Band bottom of a square array of quantum dots with plane group p4gm

A particle in the infinite continuum has H = −∇²/(4π²) + V. The cell is spanned by perpendicular vectors of length 1. With centres in fractional coordinates, V = −0.8 in discs of radius 0.13 centred at (0.15, 0.35), (0.35, 0.85), (0.65, 0.15) and (0.85, 0.65); and V = 0 elsewhere. Bound its least energy E₀.

Bounds are rounded outwards (lower ones down, upper ones up), and each term in a sum's upper bound is rounded up. Percentage widths come from the printed numbers.

The discs fill f = 4×π×0.13² ≈ 0.2123717 of the cell. So ⟨V⟩ ≈ −0.169897, its variance is σ² ≈ 0.1071, and −0.8 ≤ E₀ ≤ −0.1698. Wave vectors are listed in the reciprocal basis, so exp(2πi G·r) is periodic for integers G = (h, j), and |G|² = h² + j². The ground state is periodic, and every wave but the constant has kinetic energy t = |G|² ≥ 1. Temple's bound is ⟨V⟩ − σ²/(1 − 0.8 − ⟨V⟩) ≥ −0.460. Capping all those t at 1 lowers H to 1 + V minus the projector on the constant. So E is a lower bound if 1 + V − E is positive, with harmonic mean at least 1. At E = −0.3242 that mean is 1/(0.2123717/0.5242 + 0.7876283/1.3242) ≈ 1.00007.

The Fourier coefficients are V(G) = V f F S, where F = 2J₁(x)/x at x = 2π|G| × radius, and S is the mean of exp(−2πi G·r) over the centres. Let w sum |V(G)|² over a set of equivalent G, so that by Parseval the w total σ². Among the first shells, it vanishes for (1, 0) and (3, 0). Off the constant, H ≥ t − 0.8, so by the Schur complement any E below 0.2 with Σ w/(t − 0.8 − E) ≤ ⟨V⟩ − E is a lower bound. Try E = −0.194, with F and w calculated from unrounded values:

G | count | t | x | F | S | w | w/(t − 0.606) ≤
(1, 1) | 4 | 2 | 1.16 | 0.842 | −0.345 | 0.009776 | 0.00702
(2, 0) | 4 | 4 | 1.63 | 0.702 | −0.309 | 0.005426 | 0.00160
(2, 1) | 8 | 5 | 1.83 | 0.637 | −0.769 | 0.05549 | 0.01263
(2, 2) | 4 | 8 | 2.31 | 0.466 | 0.095 | 0.000228 | 0.00004
(3, 1) | 8 | 10 | 2.58 | 0.368 | 0.559 | 0.009782 | 0.00105
(3, 2) | 8 | 13 | 2.95 | 0.244 | 0.294 | 0.00119 | 0.00010

The remaining 0.0252, or 24% of σ², has t ≥ 16 and adds at most 0.00164. The total, 0.02408, is under ⟨V⟩ − E ≥ 0.02410, so E₀ ≥ −0.194, which beats −0.3242.

In real space, cut out a disc of radius 0.212 around each dot, with a free (Neumann) wall, which can only lower the energy. These don't overlap, and H ≥ 0 between them. At E = −0.3154 the radial solution J₀(qr) has q ≈ 4.374, no node, and u′/u ≈ −1.2967 at r = 0.13. The outer solution, with decay rate 3.5287 and no slope at the wall, has the lower value −1.2969 there. Joined, they make a positive u with Hu ≥ Eu, so E₀ ≥ −0.3154, which is no better than −0.194.

Now keep all waves below t = Λ, and write [g] for a function's matrix in them. Schur's bound subtracts ([V²] − [V]²)/(Λ − 0.8 − E) from [V]. Capping the kinetic energy at Λ replaces [V] by [1/(Λ + V − E)]⁻¹ − Λ + E, since a positive g is at least [1/g]⁻¹. Either way, E is a lower bound if t plus that matrix has no eigenvalue below E.

waves | Λ | Ritz (upper) | Schur | capped | width/(⟨V⟩ − E₀) | time
1 | 1 | −0.16 | −0.37 | −0.33 | 836% | 2 ms
9 | 4 | −0.174 | −0.205 | −0.203 | 143% | 2 ms
21 | 8 | −0.1882 | −0.1942 | −0.1938 | 28% | 3 ms
69 | 25 | −0.18991 | −0.19092 | −0.19091 | 4.9% | 7 ms
193 | 64 | −0.19017 | −0.19040 | −0.19040 | 1.1% | 47 ms
593 | 193 | −0.190221 | −0.190269 | −0.190268 | 0.23% | 0.6 s

So −0.190268 ≤ E₀ ≤ −0.190221. The table's percentages take ⟨V⟩ − E₀ as 0.020324. From 69 waves on, the width falls about as Λ^−1.5. The Ritz state has kinetic energy 0.022, and 26% of its weight in the discs, which fill 21%.

Second-order perturbation theory has Σw/t ≈ 0.00489 + 0.00136 + 0.01110 + 0.00003 + 0.00098 + 0.00009, plus at most 0.00158. Its energy, in [−0.1900, −0.1883], is provably too high.

At other strengths:

V scaled by | ⟨V⟩ | capped, one wave | E₀ from 193 waves
−1 | 0.1699 | 0.0999 | [0.15222, 0.15241]
0.25 | −0.0425 | −0.0500 | [−0.04369, −0.04367]
1 | −0.1699 | −0.3242 | [−0.19040, −0.19017]
4 | −0.6796 | −2.4747 | [−1.0678, −1.0632]